Quantum bond vibrations in an acyclic C₁₃H₁₅ skeleton

In a Su–Schrieffer–Heeger model without Coulomb terms, 13 π electrons in all, each of spin ½, move on 13 carbon atoms, bonded along 1–2–3–4–5–6–7–8–9, 2–13, 3–12, 7–10–11. The one-electron matrix h has −t on each of the 12 bonds, and each t is the coordinate of its own untruncated oscillator, with the potential (t − 1)²/κ and the quantum ω. In units of an unstrained bond's hopping, κ = 0.4 and ω = 0.1. Enclose the ground energy E, counted from the free oscillators' zero-point energy.

Bounds are rounded outwards (lower ones down, upper ones up), and both terms of a bond's energy are rounded so as to lower it. The tables' gaps come from the printed numbers.

At t = 1, det(x + h) = x(x − 1)(x + 1)(x¹⁰ − 11x⁸ + 41x⁶ − 59x⁴ + 28x² − 2). The occupied Hückel levels are −2.122, −1.964, −1.350, −1.000, −0.857, −0.294, 0, the last singly, which before rounding give −15.171. A Lewis structure that doubles 2–13, 3–12, 4–5, 6–7, 8–9, 10–11, at t = 1.4, gives E ≤ −6·2.4 = −14.4.

At any geometry the electrons' energy is at least −tr|X|, with X = h − μ, and tr|X| ≤ tr(A + XA⁻¹X)/2 for every matrix A > 0. That is quadratic in the t's, so H lies above a set of softened harmonic oscillators. For μ = 0 and a diagonal A, each atom adds −A/2. A bond gains −ct², with c the mean of 1/A on its two atoms, and its ground energy is −c/(1 − κc) + (ω/2)(√(1 − κc) − 1).
A = 1.8, as in McClelland's bound, gives E ≥ −13·0.9 − 12(0.7143 + 0.006) = −20.3436. Better, take A = 1.3 on the five atoms with one bond, 1.8 on the five atoms with two bonds and 2.2 on the three atoms with three bonds:
two bonds of type 1–2: c = 155/234, 1 − κc = 86/117, energy −0.9012 − 0.0072
three bonds of type 1–3: c = 175/286, 1 − κc = 108/143, energy −0.8102 − 0.0066
two bonds of type 2–2: c = 5/9, 1 − κc = 7/9, energy −0.7143 − 0.006
four bonds of type 2–3: c = 50/99, 1 − κc = 79/99, energy −0.633 − 0.0054
one bond of type 3–3: c = 5/11, 1 − κc = 9/11, energy −0.5556 − 0.0048
So E ≥ −(5·1.3 + 5·1.8 + 3·2.2)/2 − 2·0.9084 − 3·0.8168 − 2·0.7203 − 4·0.6384 − 1·0.5604 = −19.8718.

From above, relaxing the bonds to t = 1 + κp, with p the bond order, moves the levels to −2.61, −2.41, −1.72, −1.36, −1.14, −0.46, 0, at an elastic cost of 2.116. From the unrounded levels, that determinant gives E ≤ −17.260, and mixing in states with one phonon and one electron–hole pair gives E ≤ −17.284 (10 ms). The tables give upper minus lower bound relative to the upper bound's gain over Hückel, here 2.113. The choice A = |X|, with μ at the Fermi level, makes the inequality exact at one geometry, but here μ lies on the half-filled level, so |X| is singular. The first two rows are worked above, and the last bound is a separate certificate with a full matrix A.
A | E ≥ | gap
a number | −20.3436 | 145%
by number of bonds | −19.8718 | 122%
optimized (10 ms) | −17.518 | 11%

The optimized A leaves frequencies of 0.19, 0.71, 0.73, 0.76, 0.76, 0.80, 0.84, 0.86, 0.87, 0.88, 0.89, 0.91 times ω. Against the determinant it loses 0.258, 46% of that in the potential's minimum and 54% in zero-point energy, while the phonon admixture gains 0.024. Uncertified:
bonds | relaxed t | mean t in the lower bound
1–2, 2–13 | 1.27 | 1.27
2–3 | 1.12 | 1.12
3–4 | 1.17 | 1.17
3–12 | 1.34 | 1.33
4–5 | 1.32 | 1.31
5–6 | 1.20 | 1.20
6–7 | 1.30 | 1.29
7–8, 7–10 | 1.16 | 1.16
8–9, 10–11 | 1.36 | 1.36

one change | range of relaxed t | E ≥, optimized A | E ≤ | gap
ω = 0.03 | as above | −17.418 | −17.267 | 7.2%
ω = 0.3 | as above | −17.782 | −17.326 | 21%
ω = 0.5 | as above | −18.023 | −17.361 | 30%
ω = 1 | as above | −18.571 | −17.431 | 50%
κ = 0.1 | 1.03 to 1.09 | −15.778 | −15.695 | 16%
κ = 0.2 | 1.07 to 1.18 | −16.359 | −16.222 | 13%
κ = 0.3 | 1.10 to 1.27 | −16.938 | −16.752 | 12%
κ = 1.2 | 1.31 to 2.13 | −22.238 | −21.639 | 9.3%
κ = 1.5 | 1.36 to 2.43 | −24.045 | −23.313 | 9.0%